Ground state of 11 particles with the Yukawa repulsion exp(−2r)/r on a cone

11 identical classical particles lie on the cone z = ρ, ρ ≤ 1 (ρ is the distance from the z axis). Each of the 55 pairs adds v = exp(−2r)/r, with r the straight-line distance. Enclose the lowest energy E₀ over all configurations.

Bounds, including the cost of any other n, are rounded outwards (lower ones down, upper ones up). Gaps come from the printed bounds, and shares of the gap are rounded so that they add up.

The tangent in r² at r = 1.48 gives v ≥ 0.10433 − 0.03165r² (rounded outwards). All points lie in a ball of squared radius 1, so Σ_pairs r² ≤ 121, and E₀ ≥ 1.90. A regular 11-gon at ρ = 1 has the distances 0.563, 1.081, 1.511, 1.819, 1.98. Unrounded, they give v = 0.575, 0.106, 0.0322, 0.0145, 0.00964, so E₀ ≤ 8.12.

The best of 600 numerical descents (point group C2v), with its particles grouped by place on the meridian, and with distances and energies from the unrounded positions:
particles | ρ | z | azimuths φ (°) | nearest r | Σv within
1 | 0 | 0 | – | 0.691 | 0
2 | 0.489 | 0.489 | 24 204 | 0.691 | 0.14474
8 | 1 | 1 | 0 48 93 136 180 228 273 316 | 0.74 to 0.75 | 2.75555
Pairs between rows add 0.72586 (1 with 2), 0.33435 (1 with 3), 1.83051 (2 with 3). The total, verified and rounded up, gives E₀ ≤ 5.7911.

Let K(x, x′) = Σ_m K_m(s, s′) cos m(φ − φ′), s being the place on the meridian. If each K_m is a positive semidefinite form in a few functions of s, then Σ_ij K, with i = j included, is a sum of squares. Subtracting it and sharing the one-body terms among the pairs gives E₀ ≥ 55 min [v − 2K(x, x′) + W(x) + W(x′)] with W = −K(x, x)/10. With functions adapted to the trial configuration above, a semidefinite program picks K at sampled positions, and the minimum is then bounded rigorously on small cells that cover all positions. Its dual, the relaxed optimum, is a pair distribution that no configuration need have. The table gives its (uncertified) particle count and mean z in zones cut midway between the rows above. Gaps are relative to 11a|v′(a)| = 8.50, with a = 0.735 the median nearest distance.
functions for m = 0, 1, … | relaxed optimum | lower bound | gap | seconds
3 1 1 | 1.01 at ≈0, 0.01 at 0.53, 9.98 at 1 | 3.32 | 29% | 6.0
4 2 1 1 1 | 0.62 at ≈0, 2.03 at 0.51, 8.35 at 1 | 5.068 | 8.5% | 5.8
6 4 3 2 1 1 1 | 0.96 at ≈0, 1.76 at 0.48, 8.28 at 1 | 5.7490 | 0.50% | 9.8
7 5 5 4 3 3 2 1 1 1 | 0.99 at ≈0, 1.92 at 0.49, 8.09 at 1 | 5.7762 | 0.18% | 8.1
10 8 7 6 5 5 4 4 3 2 2 1 1 1 | 0.99 at ≈0, 1.95 at 0.49, 8.06 at 1 | 5.7803 | 0.13% | 11

A harmonic costs nothing on a thin ring where its own sum vanishes. On the trial's largest row, the unrounded angles give Σ_ij cos m(φ − φ′) = 0, 0.06, 0, 0.03, 0, 0.52, 0, 61.9, 0, 1.7, 0, 0.28, 0 for m = 1 to 13. Of the best kernel's gap of 0.0108 (with shares from unrounded values), 60% is the trial's Σ_ij K, led by m = 2 (32%), m = 6 (21%), m = 0 (3%) and m = 10 (3%). Passing from sampled positions to whole cells loses 15%, and the rest is pairs above the minimum.

The number n of particles with z < 0.75 is 3 in the trial and 2.94 in the best kernel's relaxed optimum. Once n is fixed, pairs with two, one or no particles there can have separate minima. For n = 3 a new kernel gives 3 × 0.1041976 + 24 × 0.1137033 + 28 × 0.0978487 ≥ 5.7812. One more kernel is made for n = 0 to 2 together and one for n = 4 to 11 together (27 s in all), and each n takes the best bound from any kernel, the earlier ones included:
n | E, at least
0 | 6.0578
1 | 6.0986
2 | 5.8860
3 | 5.7812
4 | 6.0578
5 | 6.3980
6 to 11 | 6.6904
Every ground state thus has n = 3, and any other n costs at least 0.094 more. In all, 5.7812 ≤ E₀ ≤ 5.7911, a gap of 0.12% against the tangent's 46%.